The hyperfine ground state of an organic radical with 21 nuclei

A spin 1/2, S₁, has H = Σ A S₁·I (model values, MHz) with 1 × ¹³C (I = 1/2, A = 30), 9 × ¹H (I = 1/2, A = 10), 2 × ¹H (I = 1/2, A = 6), 2 × ¹⁹F (I = 1/2, A = 1), 6 × ²H (I = 1, A = −12) and 1 × ¹H (I = 1/2, A = −15). Bound the lowest energy E₀.

Bounds are rounded outwards (lower ones down, upper ones up), term by term in the sums for δ. Errors come from the printed bounds.

E₀ is at least the sum of the minima of H's parts, and for spins a ≤ b a dot product lies between −a(b+1) and ab. Nucleus by nucleus, E₀ ≥ −30×(1/2)×(1/2 + 1) − 9×10×(1/2)×(1/2 + 1) − 2×6×(1/2)×(1/2 + 1) − 2×1×(1/2)×(1/2 + 1) − 6×12×(1/2)×1 − 15×(1/2)×(1/2) = −140.25.

Call the groups' total spins S₂ to S₇. A star of bonds has no sign problem, so by Perron–Frobenius the ground state has each at its largest size, K = 1/2 for S₂, 9×1/2 = 9/2 for S₃, 2×1/2 = 1 for S₄, 2×1/2 = 1 for S₅, 6×1 = 6 for S₆ and 1/2 for S₇. Lieb–Mattis gives its total spin, S = |1/2 + 9/2 + 1 + 1 − 6 − 1/2 − 1/2| = 0. The collinear state gives E₀ ≤ −(1/2)×(30×1/2 + 10×9/2 + 6×1 + 1×1 + 12×6 + 15×1/2) = −73.25, and group by group E₀ ≥ −30×(1/2)×(1/2 + 1) − 10×(1/2)×(9/2 + 1) − 6×(1/2)×(1 + 1) − 1×(1/2)×(1 + 1) − 12×(1/2)×6 − 15×(1/2)×(1/2) = −96.75.

Slice the couplings into nested layers, each with one coupling to a sum of spins S(…):
  20 S₁·S₂ ≥ −20×(1/2)×(1/2 + 1) = −15
  4 S₁·S(2,3) ≥ −4×(1/2)×(5 + 1) = −12
  5 S₁·S(2,3,4) ≥ −5×(1/2)×(6 + 1) = −17.5
  S₁·S(2,3,4,5) ≥ −1×(1/2)×(7 + 1) = −4
  −12 S₁·S₆ ≥ −12×(1/2)×6 = −36
  −15 S₁·S₇ ≥ −15×(1/2)×(1/2) = −3.75
So E₀ ≥ −88.25.

The negative couplings give at least −39.75, and the positive ones can be treated better. For spin 1/2 and A > 0 the ground state has every group up and the central spin down, mixed with single flip-flops. Its energy is −ΣAK/2 − δ, where the secular equation reads δ = Σ A²K/(2ΣAK + 2δ − A). Here 2ΣAK = 134 and A²K = 30²×1/2 = 450, 10²×9/2 = 450, 6²×1 = 36, 1²×1 = 1. The right side falls with δ, so upper and lower bounds alternate, starting from half the largest A:
  δ ≤ 15 gives δ ≥ 450/134 + 450/154 + 36/158 + 1/163 ≥ 3.358 + 2.922 + 0.227 + 0.006 = 6.513
  δ ≥ 6.513 gives δ ≤ 450/117.026 + 450/137.026 + 36/141.026 + 1/146.026 ≤ 3.846 + 3.285 + 0.256 + 0.007 = 7.394
  δ ≤ 7.394 gives δ ≥ 450/118.788 + 450/138.788 + 36/142.788 + 1/147.788 ≥ 3.7882 + 3.2423 + 0.2521 + 0.0067 = 7.2893
  δ ≥ 7.2893 gives δ ≤ 450/118.5786 + 450/138.5786 + 36/142.5786 + 1/147.5786 ≤ 3.795 + 3.2473 + 0.2525 + 0.0068 = 7.3016
So E₀ ≥ −39.75 − (134/4 + 7.3016) = −80.5516.

From above, couple spins of sizes a and b to c (a ⊗ b → c), step by step. In a coupled state Sᵢ acts as gᵢS(X) (projection theorem), with g = 1 at first. Joining X to Y adds the energy G times the product S(X)·S(Y), where G = Σ A gᵢgⱼ over the bonds between them:
  Align S(1,6,7) to 7: g = 1/14 for spin 1/2 and 6/7 for spin 6, inner bonds −12×3 − 15×0.25 = −39.75.
  Align S(2,3,4,5) to 7: g = 1/14 for spin 1/2, 1/7 for spin 1 and 9/14 for spin 9/2.
  S(1,6,7) with S(2,3,4,5), 7 ⊗ 7 → 0: product (0 − 56 − 56)/2 = −56, G = 30×(1/14)×(1/14) + 10×(1/14)×(9/14) + 6×(1/14)×(1/7) + 1×(1/14)×(1/7) = 67/98, energy −268/7.
So E₀ ≤ −39.75 − 268/7 = −2185/28, with S = 0.

Diagonalizing 706 states certifies −79.112 ≤ E₀ ≤ −79.111 MHz. Measured from the upper end, and relative to the 5.861 that it gains below the collinear state, the errors are 1043% for nuclei, 301% for groups, 156% for layers, 25% for δ and 18% for the coupled state.